Lower bounds from spin-reflection positivity for a C₁₂H₁₀ hydrocarbon with one square and one hexagon in the Hubbard model

The molecule is C₁₂H₁₀, with the SMILES C=C1C=CC1=C1C=CC=CC1=C. Its 12 carbons, numbered in that order, have one π orbital each, and the 13 bonds are 1–2–…–12, 2–5 and 6–11. The Hamiltonian is H = −t Σ hᵢⱼ + U Σ nᵢ↑nᵢ↓, where hᵢⱼ = Σσ (c†ᵢσ cⱼσ + h.c.) hops along a bond. Here t = 1 and U = 1.5, so energies are in units of t.

E(M) is the lowest energy of this finite lattice model with 12 π electrons and Sᶻ = M, that is, with total spin at least M. We certify these energies and the spin gap.

Bounds are rounded outwards (lower ones down, upper ones up), unless marked ≈. Differences and percentages come from the printed numbers, and errors marked < are rounded up.

Atoms 1, 3, 5, 7, 9 and 11 form one sublattice, against six in the other, and we start from half the difference, M = 0. Exchange particles and holes for the down spins, with a sign on one sublattice. A state becomes a 924×924 matrix W, indexed by the occupations a of six up electrons and b of six down holes. H acts as L(W) = TW + WT + D∘W, where T is the spinless hopping, ∘ multiplies entries, and D(a, b) = 9 − 1.5a·b. The cross term is minus a Gram matrix.

Replacing a Hermitian W by |W| can't raise that term and changes no other, so some lowest state has W₀ ⪰ 0 (Lieb). If W ≻ 0 and L(W) ⪰ eW, then E(0) tr(W₀W) = tr(W₀L(W)) ≥ e tr(W₀W). This matrix form of Barta's bound needs only 924×924 factorizations for 853,776 amplitudes. The Hückel levels are ±2.402, ±1.983, ±1.265, ±1.104, ±0.651 and ±0.231. W = 1 has L(W) = 2T, so the lowest six give e ≈ 2×(−7.636) = −15.272. The best determinant found gives −10.81664 and a converged Lanczos vector −11.34436. Errors below are measured from the latter, as shares of the correlation energy between the two, 0.52772.

The matrix exp(−βT) is a projected spin-density-wave state, and multiplying its entries by exp(−gD), a Gutzwiller factor, keeps it positive. With tr W² = 1 and δ = 10⁻⁷ added to the diagonal, the largest e and the Rayleigh quotient bracket E(0) (a dash is below −100):

β | g = 0 | g = 0.05 | g = 0.1 | g = 0.2 | g = 0.3
0.3 | [−13.0, −6.7] | [−13.1, −6.4] | [−13.3, −6.0] | [−13.5, −5.4] | [−13.6, −4.8]
0.5 | [−12.26, −8.9] | [−12.4, −8.6] | [−12.5, −8.4] | [−12.8, −7.7] | [−13.0, −7.0]
0.7 | [−16.6, −10.0] | [−11.96, −9.8] | [−12.04, −9.7] | [−12.28, −9.2] | [−12.6, −8.5]
1.5 | [–, −10.89] | [−41, −11.02] | [−18.6, −11.08] | [−11.64, −11.03] | [−11.86, −10.74]
3 | [–, −10.87] | [−57, −11.07] | [−31, −11.20] | [−24, −11.289] | [−20.8, −11.13]
10 | [–, −10.77] | [–, −10.98] | [–, −11.13] | [−80, −11.24] | [−80, −11.11]

The best lower bound here, at β = 1.5 and g = 0.2, errs by 56%, and the best upper bound, at β = 3 and g = 0.2, by 10%. The latter state's own lower bound is worse than that of W = 1. Lanczos vectors grown from W = 1 needn't be positive, so δ is tuned for their lower bounds.

steps | least eigenvalue of W | δ | E(0) ≥ | error | E(0) ≤ | error
4 | −0.04 | 0.1 | −13.27 | 365% | −8.773 | 487%
8 | −0.01 | 0.1 | −11.93 | 111% | −10.988 | 68%
12 | −0.01 | 0.1 | −12.70 | 257% | −11.305 | 7.5%
16 | −7×10⁻⁴ | 0.01 | −12.74 | 264% | −11.3423 | 0.39%
24 | −6×10⁻⁵ | 0.001 | −11.71 | 69% | −11.34435 | 0.0019%
32 | −9×10⁻⁷ | 10⁻⁴ | −11.373 | 5.4% | −11.34436 | <0.002%

After 81 Lanczos steps, W's eigenvalues begin 0.908, 0.279, 0.174, 0.130 and 0.107, and 26 of the 924 are below 10⁻⁷. With δ = 10⁻⁹ it proves −11.34437 ≤ E(0) ≤ −11.34436, in 12 s. Other sectors go the same way.

M | size of W | free electrons | E(M) ≥ | E(M) ≤ | E(M) − E(M − 1)
0 | 924 | −15.272 | −11.3444 | −11.3443 | –
1 | 792 | −14.810 | −11.0624 | −11.0623 | [0.2819, 0.2821]
2 | 495 | −13.508 | −10.1507 | −10.1506 | [0.9116, 0.9118]
3 | 220 | −11.300 | −8.4815 | −8.4814 | [1.6691, 1.6693]
4 | 66 | −8.770 | −6.5620 | −6.5619 | [1.9194, 1.9196]
5 | 12 | −4.804 | −3.6014 | −3.6013 | [2.9605, 2.9607]
6 | 1 | 0.000 | 0.0000 | 0.0000 | [3.6013, 3.6014]

So the ground state is a singlet, and the lowest state of higher spin is 0.2819 to 0.2821 above it, against 0.462 for free electrons.